Weighted Anderson clusters for the spin-(½, 1) Heisenberg sawtooth chain

Each cell n ∈ ℤ has spins aₙ and bₙ of lengths ½ and 1 (ħ = 1), and

H = Σₙ [aₙ·bₙ + bₙ·aₙ₊₁ + 2 aₙ·aₙ₊₁].

Bound the ground-state energy per cell, e, by sharing each coupling among its copies in a finite cluster, equally and then optimally.

Gaps come from the printed, rounded bounds.

If the translates of K add up to H, then e is at least K's lowest level. All bounds are verified and rounded outwards. On the consecutive sites a₁, b₁, a₂, equal shares give

K = a₁·b₁ + b₁·a₂ + 2 a₁·a₂.

The sectors of K begin at −1.5 for total spin 0 (1 multiplet), −1.5 for 1 (2) and 1.5 for 2 (1). So e ≥ −1.5.

On the consecutive sites a₁, b₁, a₂, b₂, a₃ (written a₁…a₃), equal shares give

K = (1/2) (a₁·b₁ + a₂·b₂ + b₁·a₂ + b₂·a₃) + a₁·a₂ + a₂·a₃.

The sectors of K begin at −(3 + √7)/4 ≈ −1.4114 for total spin ½ (6 multiplets), −1.360 for 3/2 (7), −0.911 for 5/2 (4) and 1.5 for 7/2 (1). So e ≥ −1.412.

The lowest multiplet has ⟨a₁·b₁⟩ = −0.85 and ⟨a₂·b₂⟩ = −0.44; ⟨b₁·a₂⟩ = −0.44 and ⟨b₂·a₃⟩ = −0.85. To first order, moving part of a positive coupling to a copy with a higher mean raises the level. Optimizing and rounding gives

K = 0.35 a₁·b₁ + 0.65 a₂·b₂ + 0.65 b₁·a₂ + 0.35 b₂·a₃ + a₁·a₂ + a₂·a₃.

The sectors of K begin at −1.288 for total spin ½, −1.3094 for 3/2, −1.211 for 5/2 and 1.5 for 7/2. So e ≥ −1.310. This cluster's −1.308 in the table below uses the shares before rounding.

Matrix-product states of bond dimension χ give e ≤ −1.152 (χ = 2), −1.227 (χ = 4), −1.240 (χ = 8) and −1.241 (χ = 16 to 48). For 10 of the 16 clusters tried, picked by their results, the table has the lower bound with equal shares, that level's total spin, and the bound with optimized shares. A gap is the distance to −1.241 as a fraction of |e| ≈ 1.241.

cluster | spins | states | equal shares | total spin | gap | optimized | gap | time
a₁b₁a₂ | 3 | 12 | −1.5 | degenerate | 21% | −1.5 | 21% | 0.01 s
a₁…b₂ | 4 | 36 | −1.727 | 2 | 39% | −1.5 | 21% | 0.02 s
a₁…a₃ | 5 | 72 | −1.412 | ½ | 14% | −1.308 | 5.4% | 0.01 s
a₁…b₃ | 6 | 216 | −1.484 | 3/2 | 20% | −1.305 | 5.2% | 0.09 s
a₁…a₄ | 7 | 432 | −1.360 | 0 | 9.6% | −1.269 | 2.3% | 0.1 s
a₁…b₄ | 8 | 1296 | −1.407 | 0 | 13% | −1.269 | 2.3% | 0.6 s
a₁…a₅ | 9 | 2592 | −1.329 | 3/2 | 7.1% | −1.259 | 1.5% | 1 s
b₁…b₅ | 9 | 3888 | −1.428 | 1 | 15% | −1.269 | 2.3% | 4 s
a₁…b₅ | 10 | 7776 | −1.359 | ½ | 9.5% | −1.259 | 1.5% | 5 s
a₁…a₆ | 11 | 15552 | −1.312 | 2 | 5.7% | −1.253 | 0.97% | 9 s

So −1.253 ≤ e ≤ −1.241. The lower bound comes from the row a₁…a₆, by a separate certificate that is not printed. Optimized, a₁…a₃ already beats the −1.312 of eleven spins with equal shares. The cluster b₁…b₅, which cuts a₁·b₁, a₁·a₂ on the left and b₅·a₆, a₅·a₆ on the right, leaves an optimized gap of 0.028, which is 1.6 times the 0.018 of a₁…a₅, which cuts b₀·a₁, a₀·a₁ on the left and a₅·b₅, a₅·a₆ on the right. On a₁…a₅ optimizing gains 0.070. With the rest kept equal, reweighting aₙ·bₙ and bₙ·aₙ₊₁ alone recovers 82% of the unrounded gain; aₙ·aₙ₊₁ alone, 0.1% (separate gains need not add up).

On a₁…a₆, the rounded shares below, listed from left to right, prove e ≥ −1.254. This cluster's −1.253 in the table above uses the shares before rounding. At the optimum, some state of the lowest level gives all copies of a term one mean. The means are uncertified.

term | copies' means at equal shares | new shares | common mean at the optimum | trial state
aₙ·bₙ | −0.87, −0.64, −0.56, −0.50, −0.34 | 0.06, 0.24, 0.29, 0.27, 0.14 | −0.522 | −0.548
bₙ·aₙ₊₁ | −0.34, −0.50, −0.56, −0.64, −0.87 | 0.14, 0.27, 0.29, 0.24, 0.06 | −0.523 | −0.548
aₙ·aₙ₊₁ | −0.09, −0.06, −0.08, −0.06, −0.09 | 0.19, 0.51, 0.6, 0.51, 0.19 | −0.104 | −0.073

Periodic rings have the uncertified energies per cell −1.2548 for 4 cells (below [−1.253, −1.241]), −1.2395 for 5 (above) and −1.2417 for 6 (inside).

With coupling J on aₙ·aₙ₊₁, the cluster a₁…a₃ has these rounded best shares. The upper bounds use χ ≤ 16.

J | equal-share bound | shares of aₙ·bₙ | bₙ·aₙ₊₁ | aₙ·aₙ₊₁ | e ≥ | e ≤
0.5 | −1.591 | 0.1, 0.9 | 0.9, 0.1 | 0.25, 0.25 | −1.393 | −1.367
1 | −1.5 | 0.2, 0.8 | 0.8, 0.2 | 0.5, 0.5 | −1.319 | −1.293
3 | −1.828 | 0.35, 0.65 | 0.65, 0.35 | 1.5, 1.5 | −1.694 | −1.495
4 | −2.311 | 0.35, 0.65 | 0.65, 0.35 | 2, 2 | −2.144 | −1.886